Density-matrix bounds for BeBr₂ as its Be–Br bonds stretch, (8e, 8o)

The model geometry is linear, with these bond lengths in Å: each Be–Br 1.95. From there Be–Br1 and Be–Br2 are set to r = 1.7, 1.95, 2.3, 2.8, 3.3, 3.9 and 4.9 Å, the pieces moving rigidly. At each point H is the Coulomb Hamiltonian of 8 electrons in the 8 natural orbitals of a ¹Ag CASSCF/cc-pVDZ solution, with 33 inner orbitals (9 ag, 1 b₁g, 4 b₂g, 4 b₃g, 1 au, 8 b₁u, 3 b₂u, 3 b₃u) kept full. This finite model is defined by its integrals in double precision, and its lower bounds say nothing about the continuum.

Orbitals at 1.95 Å (D2h labels; main atomic weights; outer means beyond the valence shells):
1 (b₂u), 2 (b₃u): π(Be–Br); Br 4p 95%
3 (b₁u): σ(Be–Br); Br 4p 91%
4 (ag): σ(Be–Br); Br 4p 78%, Be 2s 17%
5 (ag), 6 (b₁u): partly outer σ
7 (b₂u), 8 (b₃u): Be 2pπ

E(r) is H's lowest singlet eigenvalue, in millihartree (mEh) from −5159.564 hartree. The correlation energy will mean its depth below the restricted Hartree–Fock solution of H that is reached from Φ, the closed-shell determinant of these orbitals with most weight in that state. How do the lower bounds hold up along this path, and do MP2 or coupled cluster fall below them?

Energy bounds are rounded outwards (lower ones down, upper ones up), and MP2, CCSD and CCSD(T) energies towards E. The bounds' gaps, and the percentages that follow, come from the printed numbers, and are rounded up where marked ≤.

⟨H⟩ is linear in the one- and two-electron density matrices (the moments), so its minimum under conditions that every state obeys is a lower bound, here certified in interval arithmetic. The minimizing moments are called the optimum. With annihilators a, occupations n = a†a and their total N, ⟨B†B⟩ ≥ 0 for any linear combination B of monomials aa (D), a†a† (Q) or a†a (G). For aaa (T1) or a†aa (T2), the three-electron terms cancel in ⟨B†B + BB†⟩ ≥ 0. The moments are spin-invariant, and obey the sum rules ⟨X(N − 8)⟩ = ⟨XS_z⟩ = 0 for X = 1 or a†a.

Full CI gives the trial state Ψ (¹Ag), which is numerically exact, so the gaps below are the lower bounds' own slack.
r | natural occupations | weight of Φ | correlation energy | E ≤
1.7 Å | 1.99 1.99 1.99 1.98 0.01 0.01 0.01 0.01 | 0.98 | 37.3 | 27.937
1.95 Å | 1.99 1.99 1.98 1.98 0.02 0.02 0.01 0.01 | 0.97 | 38.4 | −38.861
2.3 Å | 1.99 1.99 1.97 1.97 0.03 0.02 0.01 0.01 | 0.96 | 42.4 | 5.462
2.8 Å | 1.99 1.99 1.92 1.91 0.11 0.05 0.01 0.01 | 0.91 | 56.2 | 122.475
3.3 Å | 2.00 2.00 1.84 1.53 0.47 0.10 0.03 0.03 | 0.70 | 92.8 | 202.512
3.9 Å | 2.00 2.00 1.81 1.06 0.94 0.07 0.06 0.06 | 0.48 | 176 | 218.772
4.9 Å | 2.00 2.00 1.81 1.00 1.00 0.07 0.06 0.06 | 0.45 | 236 | 218.730

Lower bounds, with each gap as a share of the correlation energy:
r | DQ | DQG | DQG+T1 | DQG+T1+T2
1.7 Å | −182 (563%) | 24.08 (10%) | 27.124 (2.2%) | 27.870 (0.18%)
1.95 Å | −242 (529%) | −42.54 (9.6%) | −39.667 (2.1%) | −38.935 (0.19%)
2.3 Å | −180.6 (439%) | 2.23 (7.6%) | 4.522 (2.2%) | 5.371 (0.21%)
2.8 Å | −32.0 (275%) | 119.07 (6.1%) | 121.001 (2.6%) | 122.326 (0.27%)
3.3 Å | −404 (654%) | 199.02 (3.8%) | 200.37 (2.3%) | 202.273 (0.26%)
3.9 Å | −420 (363%) | 217.970 (0.46%) | 218.318 (0.26%) | 218.747 (0.014%)
4.9 Å | −449 (283%) | 218.685 (0.019%) | 218.717 (0.0055%) | 218.728 (≤ 0.00085%)
mean seconds | 0.09 | 0.2 | 0.5 | 1.8

Next is the DQG optimum, uncertified. An eigenvalue is the least value of a condition's mean square over B with coefficients of norm 1 (– if above −10⁻⁵).
r | DQG gap | largest difference from Ψ's occupations | T1 eigenvalue | T2 eigenvalue | gap closed by T1
1.7 Å | 3.857 | 0.0029 | −0.0041 | −0.0056 | 79%
1.95 Å | 3.679 | 0.0030 | −0.0047 | −0.0062 | 78%
2.3 Å | 3.232 | 0.0029 | −0.0034 | −0.0052 | 71%
2.8 Å | 3.405 | 0.0097 | −0.0047 | −0.0071 | 57%
3.3 Å | 3.492 | 0.033 | −0.013 | −0.024 | 39%
3.9 Å | 0.802 | 0.024 | −0.0092 | −0.020 | 43%
4.9 Å | 0.045 | 0.0012 | −0.014 | −0.022 | 71%

At 1.7 Å, where the DQG gap is largest in mEh, Ψ has the leading weights |22220000⟩ 0.976, |22111100⟩ 0.0037, |12210110⟩ 0.0022 (digits are occupations of that point's natural orbitals, in order). The DQG optimum violates T1, for example on orbitals 4 [σ(Be–Br)] and 5, 6 [outer σ]. Take B₁ = a₆↑a₅↑a₄↓ and B₂ = a₆↑a₅↓a₄↑ (braces are anticommutators).
rounded mean of | Ψ | DQG
{B₁†, B₁} = n₄↓n₅↑n₆↑ + (1−n₄↓)(1−n₅↑)(1−n₆↑) = 1 − n₄↓ − n₅↑ − n₆↑ + n₄↓n₅↑ + n₄↓n₆↑ + n₅↑n₆↑ | 0.0042 | 0.0006
{B₂†, B₂} = n₄↑n₅↓n₆↑ + (1−n₄↑)(1−n₅↓)(1−n₆↑) | 0.0034 | −0.0001
{B₁†, B₂} = [n₆↑ + (1−n₆↑)]a†₄↓a†₅↑a₅↓a₄↑ = a†₄↓a†₅↑a₅↓a₄↑ | 0.0003 | 0.0016
The last column's −0.0001 for B₂ is already impossible, and the cross term makes it worse. For B = B₁ − B₂, ⟨B†B + BB†⟩ = 0.0006 − 0.0001 − 2×0.0016 = −0.0027, against 0.0070 in Ψ. Alone, this 2×2 block gives E ≥ 24.13, closing 1.3% of the gap.

That optimum also violates T2, for example on orbitals 1 [π(Be–Br)], 4 [σ(Be–Br)] and 7 [Be 2pπ]. Take B₁ = a†₇↓a₄↓a₁↑ and B₂ = a†₄↑a₇↑a₁↑.
rounded mean of | Ψ | DQG
{B₁†, B₁} = n₁↑n₄↓(1−n₇↓) + (1−n₁↑)(1−n₄↓)n₇↓ = n₇↓ + n₁↑n₄↓ − n₁↑n₇↓ − n₄↓n₇↓ | 0.9851 | 0.9881
{B₂†, B₂} = n₁↑(1−n₄↑)n₇↑ + (1−n₁↑)n₄↑(1−n₇↑) | 0.0011 | 0.0007
{B₁†, B₂} = [n₁↑ + (1−n₁↑)]a†₄↑a†₄↓a₇↓a₇↑ = a†₄↑a†₄↓a₇↓a₇↑ | −0.0307 | −0.0445
In the last column the cross term's size exceeds the Cauchy–Schwarz limit √(0.9881×0.0007) = 0.0263. For B = B₁ + 15B₂, ⟨B†B + BB†⟩ = 0.9881 + 225×0.0007 − 30×0.0445 = −0.1894, against 0.3116 in Ψ. Alone, this 2×2 block gives E ≥ 24.10, closing 0.5% of the gap.

At 1.95 Å, Ψ has the leading weights |22220000⟩ 0.973, |22111100⟩ 0.0054, |12211010⟩ 0.0025. The DQG optimum violates T2, for example on orbitals 3, 4 [σ(Be–Br)] and 5, 6 [partly outer σ]. Take B₁ = a†₃↓a₆↑a₄↑ and B₂ = a†₄↓a₅↑a₄↑.
rounded mean of | Ψ | DQG
{B₁†, B₁} = (1−n₃↓)n₄↑n₆↑ + n₃↓(1−n₄↑)(1−n₆↑) = n₃↓ − n₃↓n₄↑ − n₃↓n₆↑ + n₄↑n₆↑ | 0.0075 | 0.0054
{B₂†, B₂} = n₄↑(1−n₄↓)n₅↑ + (1−n₄↑)n₄↓(1−n₅↑) | 0.0022 | −0.0005
{B₁†, B₂} = −[n₄↑ + (1−n₄↑)]a†₄↓a†₆↑a₅↑a₃↓ = −a†₄↓a†₆↑a₅↑a₃↓ | 0.0027 | 0.0034
The last column's −0.0005 for B₂ is already impossible, and the cross term makes it worse. For B = B₁ − 2B₂, ⟨B†B + BB†⟩ = 0.0054 − 4×0.0005 − 4×0.0034 = −0.0102, against 0.0055 in Ψ. Alone, this 2×2 block gives E ≥ −42.37, closing 4.6% of the gap.

That optimum also violates T1, for example on orbitals 3, 4 [σ(Be–Br)] and 5, 6 [partly outer σ]. Take B₁ = a₆↓a₆↑a₄↑ and B₂ = a₆↑a₅↓a₃↑.
rounded mean of | Ψ | DQG
{B₁†, B₁} = n₄↑n₆↑n₆↓ + (1−n₄↑)(1−n₆↑)(1−n₆↓) = 1 − n₄↑ − n₆↑ − n₆↓ + n₄↑n₆↑ + n₄↑n₆↓ + n₆↑n₆↓ | 0.0076 | 0.0053
{B₂†, B₂} = n₃↑n₅↓n₆↑ + (1−n₃↑)(1−n₅↓)(1−n₆↑) | 0.0028 | −0.0002
{B₁†, B₂} = −[n₆↑ + (1−n₆↑)]a†₄↑a†₆↓a₅↓a₃↑ = −a†₄↑a†₆↓a₅↓a₃↑ | 0.0027 | 0.0034
The last column's −0.0002 for B₂ is already impossible, and the cross term makes it worse. For B = B₁ − 2B₂, ⟨B†B + BB†⟩ = 0.0053 − 4×0.0002 − 4×0.0034 = −0.0091, against 0.0080 in Ψ. Alone, this 2×2 block gives E ≥ −42.42, closing 3.3% of the gap.

At 4.9 Å, Ψ has the leading weights |22220000⟩ 0.453, |22202000⟩ 0.450, |22020200⟩ 0.017. The DQG optimum violates T2, for example on orbitals 3 [Be 2sσ] and 4, 5 [nonbonding σ]. Take B₁ = a†₅↓a₄↑a₃↑ and B₂ = a†₃↓a₅↑a₄↑.
rounded mean of | Ψ | DQG
{B₁†, B₁} = n₃↑n₄↑(1−n₅↓) + (1−n₃↑)(1−n₄↑)n₅↓ = n₅↓ + n₃↑n₄↑ − n₃↑n₅↓ − n₄↑n₅↓ | 0.501 | 0.490
{B₂†, B₂} = (1−n₃↓)n₄↑n₅↑ + n₃↓(1−n₄↑)(1−n₅↑) | 0.000 | 0.000
{B₁†, B₂} = [n₄↑ + (1−n₄↑)]a†₃↑a†₃↓a₅↓a₅↑ = a†₃↑a†₃↓a₅↓a₅↑ | 0.000 | −0.079
In the last column B₂ has a mean square of about zero, which by Cauchy–Schwarz leaves no room for such a cross term. For B = B₁ + 4B₂, ⟨B†B + BB†⟩ = 0.490 + 16×0.000 − 8×0.079 = −0.142, against 0.501 in Ψ. Alone, this 2×2 block, the better of two tried, gives E ≥ 218.698, closing 29% of the gap.

MP2, CCSD (iterated from the CISD amplitudes) and CCSD(T) are floating-point values for the same H, on the restricted Hartree–Fock solution that Φ relaxes to. A value below a lower bound is marked with the first rung that shows it. Unmarked values lie above E.
r | HOMO–LUMO gap (hartree) | MP2 | CCSD | CCSD(T)
1.7 Å | 0.74 | 33.2 | 28.049 | 27.992
1.95 Å | 0.72 | −32.9 | −38.679 | −38.810
2.3 Å | 0.62 | 13.8 | 5.84 | 5.524
2.8 Å | 0.39 | 140.0 | 123.34 | 122.612
3.3 Å | 0.24 | 248.4 | 207.3 | 203.69
3.9 Å | 0.13 | 305.5 | 223.5 | 206.9 < DQG
4.9 Å | 0.07 | 208.7 < DQG | 220.06 | 202.1 < DQG
CCSD(T) is below this H's exact energy at 3.9 Å and 4.9 Å, at 4.9 Å by at least 218.728 − 202.1 = 16.628 mEh (7.0% of the correlation energy). MP2 is below this H's exact energy at 4.9 Å, by at least 218.728 − 208.7 = 10.028 mEh (4.2% of the correlation energy).

One point's lower bound and another's upper bound enclose E(4.9 Å) − E(1.95 Å), which the trial energies put at 257.591.
conditions | at least | at most | width over that
DQG | 218.685 − (−38.861) = 257.546 | 218.730 − (−42.54) = 261.27 | 1.4%
DQG+T1 | 218.717 − (−38.861) = 257.578 | 218.730 − (−39.667) = 258.397 | 0.32%
DQG+T1+T2 | 218.728 − (−38.861) = 257.589 | 218.730 − (−38.935) = 257.665 | 0.030%
DQG proves that 1.95 Å is the lowest of these points in this orbital space, whereas DQ cannot rule out 1.7 Å, 2.3 Å, 3.3 Å, 3.9 Å or 4.9 Å.